A two-dimensional exciton moving across a magnetic field

An electron and a hole with mass ratio m_h/m_e = 1.5 have pseudomomentum K = 2 across a field B = 2, which puts their guiding centres K/B = 1 apart. In units with reduced mass and Coulomb coupling 1, their relative motion has H = ½(p + A)² + 0.48(x − 1)² + 0.48y² − 1/r, with A = (−0.2y, 0.2x). Enclose E, the lowest level, in the 2D continuum.

Bounds, including intermediate ones, are rounded outwards (lower ones down, upper ones up). Gaps and percentages come from the printed numbers.

Expanded, H = H₀ − 1/r with H₀ = ½p² + ½r² − 0.96x + 0.2L_z + 0.48. Its normal modes have Ω⁴ − 2.08Ω² + 0.9216 = 0, or Ω = 0.8 and 1.2. So its spectrum starts at E₀ = 1.

By the diamagnetic inequality, 0.475(p + A)² − 1/r ≥ −2/0.95. The rest of H is at least 0.219, so E ≥ −1.887. Giving 0.42p² to the attraction puts its level n = 1/2 at −2/0.84. Then H₀ − 0.42p² has Ω⁴ − 0.4Ω² + 0.0144 = 0, or Ω = 0.2 and 0.6; and a classical minimum of −0.1344, so it's at least 0.265. Together, E ≥ −2.116. From above, the trial function e^(−λr) with n, m = 1/2, 0 has ⟨H⟩ = 0.5λ² − 2λ + 0.48 + 0.75/λ², and λ = 2.2 gives E ≤ −1.345.

To prove E ≥ ε, show that H − ε has no negative eigenvalue. For a share t of the kinetic energy, write H − ε = [t(p² + λ²)/2 − 1/r] + W. The bracket is diagonal in the Sturmians, which are Coulomb functions with the common exponent λ and ⟨1/r⟩ = 1. Its entries are tλn − 1, with n = radial nodes + |m| + ½, so only the first few are negative. If W ≥ 0, then W ≥ WP(PWP)⁻¹PW for any projector P (Aronszajn), and with P on a few Sturmians that leaves a finite matrix. For one function φ, with w = ⟨s, Wφ⟩ on each Sturmian s, the determinant changes sign, so that one negative eigenvalue is lifted, if ⟨φ, Wφ⟩ + Σw²/(tλn − 1) < 0. Sturmians left out of a table have w = 0.

Take t = 0.63, λ = 2.5 and ε = −1.429. Then H₀ − 0.315p² has Ω⁴ − 0.82Ω² + 0.1089 = 0, or Ω = 0.40828 and 0.80828; and a classical minimum of −0.036655, so it's at least 0.57162. That is at least ε + tλ²/2 = 0.53975, so W ≥ 0. For the single Sturmian φ with n, m = 1/2, 0, which L_z annihilates,
  Wφ = [0.4625/r − 1.216 + ½r² − 0.96x]φ.
The table has each operator's element between s and φ at λ = 1. By scaling, w is their sum with the weights −1.216/2.5 = −0.4864, 0.5/2.5³ = 0.032 and −0.96/2.5² = −0.1536, plus 0.4625 for s = φ.
s (n, m) | overlap | r² | x | w | tλn − 1 | w²/(tλn − 1)
1/2, 0 | 1/2 | 3/4 | 0 | 0.2433 | −0.2125 | −0.2786
3/2, 0 | −1/2 | −9/4 | 0 | 0.1712 | 1.3625 | 0.02151
3/2, 1 | 0 | 0 | 3√2/8 | −0.08146 | 1.3625 | 0.004870
3/2, −1 | 0 | 0 | 3√2/8 | −0.08146 | 1.3625 | 0.004870
5/2, 0 | 0 | 9/4 | 0 | 0.07200 | 2.9375 | 0.0018
5/2, 1 | 0 | 0 | −√6/8 | 0.04703 | 2.9375 | 7.5e-4
5/2, −1 | 0 | 0 | −√6/8 | 0.04703 | 2.9375 | 7.5e-4
7/2, 0 | 0 | −3/4 | 0 | −0.02400 | 4.5125 | 1.3e-4
The last column and ⟨φ, Wφ⟩ = 0.2433 add up to −6.2e-4 < 0. That lifts the bracket's only negative entry, so E ≥ −1.429.

A mixture φ = Σ c·s does better, at t = 0.83, λ = 2 and ε = −1.41. Then H₀ − 0.415p² has Ω⁴ − 0.42Ω² + 0.0169 = 0, or Ω = 0.212311 and 0.612311; and a classical minimum of −0.122585, so it's at least 0.28972. That covers ε + tλ²/2 = 0.25. With ⟨X⟩ for ⟨s, Xφ⟩ at λ = 2,
  w = ⟨s, Wφ⟩ = 0.34·n·c − 0.11⟨1⟩ + 0.5⟨r²⟩ − 0.96⟨x⟩ + 0.2⟨L_z⟩.
s (n, m) | c | ⟨1⟩ | ⟨r²⟩ | ⟨x⟩ | ⟨L_z⟩ | w | tλn − 1 | w²/(tλn − 1)
1/2, 0 | 20 | 4.750 | 1.594 | 0.2652 | 0 | 3.420 | −0.17 | −68.80
3/2, 0 | 1 | −4.2500 | −4.4063 | −0.79550 | 0 | −0.4620 | 1.49 | 0.14
3/2, 1 | 1 | 0.7500 | 0.9375 | 2.254 | 0.7500 | −1.118 | 1.49 | 0.8389
3/2, −1 | 1 | 0.7500 | 0.9375 | 2.254 | −0.7500 | −1.418 | 1.49 | 1.349
5/2, 0 | 0 | −0.5000 | 3.656 | 0.7955 | 0 | 1.119 | 3.15 | 0.40
5/2, 1 | 0 | −0.43301 | −1.6238 | −0.99511 | −0.43301 | 0.1044 | 3.15 | 0.0035
5/2, −1 | 0 | −0.43301 | −1.6238 | −0.99511 | 0.43301 | 0.2776 | 3.15 | 0.024
5/2, 2 | 0 | 0 | 0 | 0.5413 | 0 | −0.5196 | 3.15 | 0.086
5/2, −2 | 0 | 0 | 0 | 0.5413 | 0 | −0.5196 | 3.15 | 0.086
7/2, 0 | 0 | 0 | −0.4688 | −0.2652 | 0 | 0.02019 | 4.81 | 8.5e-5
7/2, 1 | 0 | 0 | 1.1482 | −0.21651 | 0 | 0.7819 | 4.81 | 0.13
7/2, −1 | 0 | 0 | 1.1482 | −0.21651 | 0 | 0.7819 | 4.81 | 0.13
7/2, 2 | 0 | 0 | 0 | −0.2421 | 0 | 0.2324 | 4.81 | 0.011
7/2, −2 | 0 | 0 | 0 | −0.2421 | 0 | 0.2324 | 4.81 | 0.011
9/2, 0 | 0 | 0 | −0.3750 | 0 | 0 | −0.1875 | 6.47 | 0.0054
9/2, 1 | 0 | 0 | −0.2965 | 0 | 0 | −0.1483 | 6.47 | 0.0034
9/2, −1 | 0 | 0 | −0.2965 | 0 | 0 | −0.1483 | 6.47 | 0.0034
Here Σ cw = 65.40 and the last column sums to −65.58. Their total is negative, so E ≥ −1.41.

Now P takes all Sturmians with n ≤ N. The upper bound is Rayleigh–Ritz's in the same shells, with its own λ, and both are checked in interval arithmetic.
N | functions | λ | t | lower | upper | gap/binding | seconds, given λ
1/2 | 1 | 2.4 | 0.67 | −1.421 | −1.345 | 0.032 | 0.01
3/2 | 4 | 1.9 | 0.87 | −1.4057 | −1.3978 | 0.0033 | 0.01
5/2 | 9 | 2.5 | 0.63 | −1.40339 | −1.4016 | 7.4e-4 | 0.01
9/2 | 25 | 3 | 0.469 | −1.402713 | −1.402664 | 2.0e-5 | 0.02
13/2 | 49 | 3 | 0.4694 | −1.4026931 | −1.4026916 | 6.2e-7 | 0.05
The binding energy obeys 2.4026916 ≤ E₀ − E ≤ 2.4026931, and relative gaps use its lower end. The earlier lower bounds fall short of the best upper one by 20% (diamagnetic inequality), 30% (shared kinetic energy), 1.1% (one-function projection) and 0.30% (mixture).

Perturbation theory from −2 adds 0.6675 at first order, and −0.03882 (|m| = 0) and −0.0756 (|m| = 1) at second order. Its total, −1.4469, is below the best lower bound by 1.8% of the binding energy.

Keeping only the lowest angular momenta, at N = 9/2 and the same λ, with t searched afresh:
max abs(m) | its weight in ψ at N = 13/2 (uncertified) | lower | upper
0 | 0.98315 | −1.414 | −1.356
1 | 0.01655 | −1.40288 | −1.4015
2 | 2.9e-4 | −1.402717 | −1.402635
3 | 6.6e-6 | −1.402714 | −1.402663

The best Ritz function's moments (uncertified), with the first trial's in brackets, are ⟨1/r⟩ ≈ 4.13 (4.40), ⟨x²⟩ ≈ 0.178 (0.155), ⟨y²⟩ ≈ 0.154 (0.155), ⟨x⟩ ≈ 0.102 (0) and ⟨L_z⟩ ≈ −0.00259 (0).

Varying K/B, which leaves E₀ the same:
K/B | binding at least | at most
0.1 | 2.8318 | 2.8319
0.6 | 2.6795 | 2.6797
1 | 2.4026 | 2.4027
1.3 | 2.1066 | 2.1068

The lowest level of H + gx is concave in g, and its slope is the mean ⟨x⟩. So the chords between lower bounds at ±g and E ≤ −1.4026916 enclose that mean.
g | lower at g | lower at −g | mean ≥ | ≤
0.3 | −1.3775940 | −1.4396950 | 0.083 | 0.124
0.03 | −1.3996901 | −1.4058140 | 0.1000 | 0.1041
0.003 | −1.4023875 | −1.4030003 | 0.1013 | 0.1029
The exciton's velocity is dE/dK = 0.48·(1 − ⟨x⟩), so 0.43060 ≤ dE/dK ≤ 0.43138, against 0.48 without the field.